Enclosing the natural occupation numbers of MgCl⁺

MgCl⁺ has a bond of 2.12 Å, with z pointing from Mg to Cl. Ĥ is the Coulomb Hamiltonian of 8 electrons (20 more are frozen) in 8 orbitals: 7σ² 8σ² 3π⁴ of Hartree–Fock (RHF) in cc-pVTZ, and the 4 virtual combinations closest to the ANO-RCC-MB space. Its rounded integrals define a finite-basis problem, not the continuum one. Energies are in mEh, with totals counted from E(RHF) = −658.927 Eh. The Fock levels are 7σ −1222 (88% on Cl), 8σ −665 (89% on Cl), 3π −621 (95% on Cl), 9σ −265 (96% on Mg), 4π −129 (95% on Mg) and 10σ 17 (81% on Mg). Percentages are uncertified weights of orbitals on atoms and, below, of vectors in excitations i → a of the RHF determinant (only the largest are listed).

ψ is the lowest of 492 ¹A₁ states (in C₂v), and n₁ ≥ … ≥ n₈ are the eigenvalues of its spin-summed one-electron density matrix. Given sharp floors L under its energy and β under the next level, bound them from the energies E and occupations of trial states φ: the normalized Møller–Plesset wavefunctions through a given order. Bounds are rounded outwards. Widths are taken from the printed bounds; other table entries, intermediate steps and diagnostics use unrounded values.

As an exception, sums of occupations come from their rounded bounds. The margin (±) from Weyl's inequality is rounded up.

The second ¹A₁ level (87% 8σ → 9σ), rounded down, is β = 182. A verified Cholesky factorization of Ĥ − β plus a rank-one term proves that only ψ lies below it (this step needs the whole matrix, and is not timed below). A converged Temple bound gives L ≈ −11.99547. By Eckart, the angle between φ and ψ has sin²θ ≤ (E − L)/(β − L). Half of any orbital's occupation is a probability, sin²α, and no measurement separates two states by more than their angle, so α moves by at most θ. By min–max this holds for each n_k.

Order 2 lies 0.63139 above L, so θ ≤ arcsin √(0.63139/193.995) ≈ 0.05709. Its n₅ = 0.0118 has α = 0.0769, so ψ's lies between 2 sin²(0.0769 − θ) and 2 sin²(0.0769 + θ), in [0.0007, 0.0357]. Its n₄ = 1.9887 has α = 1.4955, so ψ's lies between 2 sin²(1.4955 − θ) and 2 sin²(1.4955 + θ), in [1.965, 2]. Weyl's inequality with the trace distance gives only n₅ = 0.0118 ± 0.115, which does not even prove it positive. The last column divides by the uncertified true n₅ = 0.0176.
φ | dimension | ms to find φ | E − L | θ ≤ | true θ (uncertified) | n₄ of φ | of ψ | n₅ of φ | of ψ | width/n₅
RHF | 1 | <0.1 | 12.0 | 0.252 | 0.14 | 2 | [1.876, 2] | 0 | [0, 0.124] | 7.0
order 1 | 51 | 0.7 | 2.21 | 0.107 | 0.071 | 1.9922 | [1.943, 2] | 0.0081 | [0, 0.058] | 3.3
order 2 | 333 | 1 | 0.631 | 0.0571 | 0.033 | 1.9887 | [1.965, 2] | 0.0118 | [0.0007, 0.0357] | 2.0
order 3 | 485 | 1 | 0.318 | 0.0405 | 0.019 | 1.9851 | [1.968, 1.996] | 0.0153 | [0.004, 0.033] | 1.6
order 4 | 492 | 2 | 0.304 | 0.0396 | 0.012 | 1.9844 | [1.967, 1.996] | 0.0161 | [0.005, 0.034] | 1.6
order 6 | 492 | 2 | 0.707 | 0.0604 | 0.013 | 1.9833 | [1.954, 1.999] | 0.0172 | [0.002, 0.047] | 2.6
order 8 | 492 | 3 | 2.58 | 0.116 | 0.022 | 1.9827 | [1.914, 2] | 0.0176 | [0, 0.087] | 4.9

With order 4's θ ≤ 0.0396:
occupation | φ's natural orbital | in φ | α | in ψ
n₁ | 91% 7σ | 1.9992 | 1.5509 | [1.9929, 2]
n₂, n₃ | 100% 3π | 1.9938 | 1.5151 | [1.981, 2]
n₄ | 91% 8σ | 1.9844 | 1.4823 | [1.967, 1.996]
n₅ | 50% 9σ | 0.0161 | 0.0899 | [0.005, 0.034]
n₆, n₇ | 100% 4π | 0.0059 | 0.0542 | [0.0004, 0.0176]
n₈ | 50% 9σ | 0.0009 | 0.0217 | [0, 0.0076]

The weak occupations, from n₅ on, add up to [0.005, 0.077], while 8 less the others gives [0.004, 0.079]. No occupation is proved to lie between 0.02 and 1.98, a common rule for choosing active orbitals, and n₄ and n₅ remain undecided. Lowering L by 0.1 would widen n₅ to [0.003, 0.037], by 1 to [0.0001, 0.0584] and by 10 to [0, 0.194].

Varying Mg–Cl, with new orbitals, order 4 gives:
Mg–Cl | E − L | β − L | θ ≤ | n₄ of φ | of ψ | n₅ of φ | of ψ
1.80 Å | 0.109 | 232 | 0.0217 | 1.9919 (8σ) | [1.985, 1.997] | 0.0086 (9σ) | [0.003, 0.016]
2.12 Å | 0.304 | 194 | 0.0396 | 1.9844 (8σ) | [1.967, 1.996] | 0.0161 (9σ) | [0.005, 0.034]
2.50 Å | 0.871 | 144 | 0.0778 | 1.9605 (8σ) | [1.905, 1.993] | 0.0398 (9σ) | [0.008, 0.095]
2.90 Å | 1.45 | 109 | 0.116 | 1.8851 (8σ) | [1.754, 1.969] | 0.1149 (9σ) | [0.031, 0.246]
3.40 Å | 0.911 | 108 | 0.0920 | 1.6237 (8σ) | [1.470, 1.757] | 0.3758 (9σ) | [0.243, 0.530]